Weighted Anderson clusters for a spin-½ Heisenberg strip with six sites, one triangle and one pendant spin per cell

Each cell n ∈ ℤ has spins aₙ, bₙ, cₙ, dₙ, fₙ and gₙ of length ½ (ħ = 1), and

H = Σₙ [aₙ·bₙ + bₙ·cₙ + aₙ·cₙ + 2 (cₙ·fₙ + fₙ·aₙ₊₁ + dₙ·fₙ) + dₙ·gₙ].

Bound the ground-state energy per cell, e, by sharing each coupling among its copies in a finite cluster, equally and then optimally.

Gaps come from the printed, rounded bounds.

If the translates of K add up to H, then e is at least K's lowest level. All bounds are verified and rounded outwards. On the consecutive sites a₁, b₁, c₁, d₁, f₁, g₁, a₂ (written a₁…a₂), equal shares give

K = a₁·b₁ + b₁·c₁ + a₁·c₁ + 2 (c₁·f₁ + f₁·a₂ + d₁·f₁) + d₁·g₁.

The sectors of K begin at −3.795 for total spin ½ (14 multiplets), −3.057 for 3/2 (14), −1.684 for 5/2 (6) and 2.5 for 7/2 (1). The lowest is a root of 2λ³ + 12λ² + 17λ + 1. So e ≥ −3.795.

On a₁…b₂, equal shares give

K = (1/2) (a₁·b₁ + a₂·b₂) + b₁·c₁ + a₁·c₁ + 2 (c₁·f₁ + f₁·a₂ + d₁·f₁) + d₁·g₁.

The sectors of K begin at −3.688 for total spin 0 (14 multiplets), −3.8114 for 1 (28), −2.974 for 2 (20), −1.703 for 3 (7) and 2.5 for 4 (1). So e ≥ −3.812.

The lowest multiplet has ⟨a₁·b₁⟩ = 0.25 and ⟨a₂·b₂⟩ = −0.32. To first order, moving part of a positive coupling to a copy with a higher mean raises the level. Optimizing and rounding gives

K = 0.7 a₁·b₁ + 0.3 a₂·b₂ + b₁·c₁ + a₁·c₁ + 2 c₁·f₁ + 2 f₁·a₂ + 2 d₁·f₁ + d₁·g₁.

The sectors of K begin at −3.7252 for total spin 0, −3.709 for 1, −2.951 for 2, −1.695 for 3 and 2.5 for 4. So e ≥ −3.726. This cluster's −3.721 in the table below uses the shares before rounding.

Matrix-product states of bond dimension χ give e ≤ −3.230 (χ = 2), −3.557 (χ = 4), −3.643 (χ = 8) and −3.647 (χ = 16 to 48). For 13 of the 36 clusters tried, picked by their results, the table has the lower bound with equal shares, that level's total spin, and the bound with optimized shares. A gap is the distance to −3.647 as a fraction of |e| ≈ 3.647.

cluster | spins | states | equal shares | total spin | gap | optimized | gap | time
a₁…a₂ | 7 | 128 | −3.795 | ½ | 4.1% | −3.795 | 4.1% | 0.02 s
a₁…b₂ | 8 | 256 | −3.812 | 1 | 4.5% | −3.721 | 2.0% | 0.03 s
a₁…c₂ | 9 | 512 | −3.795 | ½ | 4.1% | −3.693 | 1.3% | 0.05 s
b₁…d₂ | 9 | 512 | −3.812 | degenerate | 4.5% | −3.721 | 2.0% | 0.03 s
c₁…f₂ | 9 | 512 | −4.073 | ½ | 12% | −3.745 | 2.7% | 0.05 s
d₁…g₂ | 9 | 512 | −4.211 | ½ | 15% | −4.211 | 15% | 0.02 s
f₁…a₃ | 9 | 512 | −3.935 | ½ | 7.9% | −3.751 | 2.9% | 0.04 s
g₁…b₃ | 9 | 512 | −3.812 | degenerate | 4.5% | −3.721 | 2.0% | 0.03 s
a₁…d₂ | 10 | 1024 | −3.795 | degenerate | 4.1% | −3.693 | 1.3% | 0.06 s
c₁…a₃ | 11 | 2048 | −3.711 | ½ | 1.8% | −3.691 | 1.2% | 0.05 s
b₁…a₃ | 12 | 4096 | −3.877 | 1 | 6.3% | −3.691 | 1.2% | 0.3 s
a₁…a₃ | 13 | 8192 | −3.735 | ½ | 2.4% | −3.677 | 0.82% | 0.5 s
a₁…b₃ | 14 | 16384 | −3.733 | 1 | 2.4% | −3.673 | 0.71% | 1 s

So −3.673 ≤ e ≤ −3.647. The lower bound comes from the row a₁…b₃, whose shares are listed below. Optimized, a₁…c₂ already beats the −3.711 of eleven spins with equal shares. The cluster d₁…g₂, which cuts c₁·f₁ on the left and f₂·a₃ on the right, leaves an optimized gap of 0.564, which is 12 times the 0.046 of a₁…c₂, which cuts f₀·a₁ on the left and c₂·f₂ on the right. On c₁…a₃ optimizing gains 0.020. With the rest kept equal, reweighting cₙ·fₙ, fₙ·aₙ₊₁ and dₙ·fₙ alone recovers over 99.9% of the unrounded gain; dₙ·gₙ alone, under 0.1%.

On a₁…b₃, the rounded shares below, listed from left to right, prove e ≥ −3.673. At the optimum, some state of the lowest level gives all copies of a term one mean. The means are uncertified.

term | copies' means at equal shares | new shares | common mean at the optimum | trial state
aₙ·bₙ | 0.25, −0.04, −0.45 | 0.13, 0.78, 0.09 | −0.382 | −0.227
bₙ·cₙ | −0.44, −0.50 | 0.27, 0.73 | −0.353 | −0.488
aₙ·cₙ | −0.44, −0.07 | 0.23, 0.77 | 0.053 | 0.052
cₙ·fₙ | −0.29, −0.38 | 1.09, 0.91 | −0.435 | −0.386
fₙ·aₙ₊₁ | −0.54, −0.44 | 1.24, 0.76 | −0.432 | −0.477
dₙ·fₙ | −0.33, −0.34 | 1.15, 0.85 | −0.315 | −0.315
dₙ·gₙ | −0.62, −0.59 | 0.57, 0.43 | −0.628 | −0.628

With coupling J on aₙ·bₙ, bₙ·cₙ, aₙ·cₙ and dₙ·gₙ, the cluster a₁…b₂ has these rounded best shares. The upper bounds use χ ≤ 16.

J | equal-share bound | shares of aₙ·bₙ | e ≥ | e ≤
0.25 | −2.778 | 0.14, 0.11 | −2.771 | −2.745
0.5 | −3.098 | 0.3, 0.2 | −3.072 | −3.026
1.5 | −4.586 | 1.1, 0.4 | −4.408 | −4.309
2 | −5.401 | 1.5, 0.5 | −5.119 | −4.995